7 repelling beads joined by 11 springs

Classical beads a to g move in three dimensions. Each of the springs ab, ae, af, bc, bd, be, bf, cd, cg, de, ef has the energy r²/2, and each of the 21 pairs of beads adds 1/r, r being their distance. Springs can cross. Enclose the lowest energy E₀.

Bounds are rounded outwards (lower ones down, upper ones up), the best c down, and energies in other dimensions up. Gaps come from the printed bounds.

For any w > 0, 1/r ≥ m(w) − wr²/2 with m = (3/2)w^(1/3), and equality at w = 1/r³. Giving each pair a weight w leaves Σ m(w) plus a quadratic form in the positions, with the matrix Ω = L − L(w), where L is the springs' graph Laplacian and L(w) that of the weights. So Ω ⪰ 0 proves E₀ ≥ Σ m(w).

Equal weights. The degrees are 3, 5, 3, 3, 4, 3, 1, and det(λ − L) = λ(λ − 4)(λ⁵ − 18λ⁴ + 120λ³ − 360λ² + 462λ − 182). Its lowest nonzero root, 0.682356, must cover the eigenvalue 7w of L(w), so w = 0.09747 (rounded down) and E₀ ≥ 14.49.

Paths. There are 11, 7, 3 pairs at graph distances D = 1, 2, 3. Try w = c/D³. By Cauchy–Schwarz a pair's r² is at most D times the sum of r² along a shortest path, so it loads each spring there by c/D², shared equally among such paths. The loads, divided by c, are
bc: 1 + (7/2)/4 + (5/2)/9 = 2.1528
cg: 1 + 2/4 + 3/9 = 1.8333
ab bf: 1 + (3/2)/4 + 1/9 = 1.4861
cd de: 1 + (3/2)/4 + (1/2)/9 = 1.4306
bd: 1 + 1/4 = 1.25
be: 1 + (1/2)/4 + (1/2)/9 = 1.1806
ae ef: 1 + (1/2)/4 = 1.125
af: 1
Loads up to 1 keep Ω ⪰ 0, so c ≈ 0.4645. The unrounded c gives m ≈ 1.1617, 0.5808, 0.3872 and E₀ ≥ 18.00. Testing Ω directly allows c = 0.5892, for 19.49.

Free weights. E is convex in the Gram matrix of the beads, so its minimum in 6 dimensions is easy to find, and its unrounded distances give the best w, here rounded down.
pairs | D | r | w | m
ab bf | 1 | 1.169 | 0.625 | 1.2825
ae ef | 1 | 1.048 | 0.868 | 1.4309
af | 1 | 0.957 | 1.14 | 1.5670
bc | 1 | 1.374 | 0.385 | 1.0912
bd | 1 | 1.028 | 0.921 | 1.4594
be | 1 | 0.970 | 1.09 | 1.5437
cd | 1 | 1.126 | 0.699 | 1.3312
cg | 1 | 1.231 | 0.536 | 1.2185
de | 1 | 1.188 | 0.596 | 1.2623
ac cf | 2 | 2.487 | 0.065 | 0.6031
ad df | 2 | 1.936 | 0.137 | 0.7733
bg | 2 | 2.576 | 0.0584 | 0.5820
ce | 2 | 2.101 | 0.107 | 0.7121
dg | 2 | 2.276 | 0.0848 | 0.6590
ag fg | 3 | 3.665 | 0.0203 | 0.4092
eg | 3 | 3.329 | 0.027 | 0.4500
Ω has the diagonal 0.145, 1.296, 1.143, 0.425, 0.444, 0.145, 0.253, and exact elimination finds only the positive pivots 0.145, 0.324, 0.498, 0.06, 0.006, 0.001. So E₀ ≥ 20.874. Weights of 14 digits (<0.01 s) give 20.887651, and with the best of 150 descents in 3D,
20.887651 ≤ E₀ ≤ 20.887652.

Relative to the upper bound, the gap is 31% with equal weights, 14% with paths, 6.7% with the best c and under 0.0001% with free weights. The relaxed optimum spans 3 dimensions (numerically), with Σx² = 11.0, 1.08, 0.458 along its principal axes. The best energies found in 1D (22.6813) and in 2D (21.0545) obey the same bound.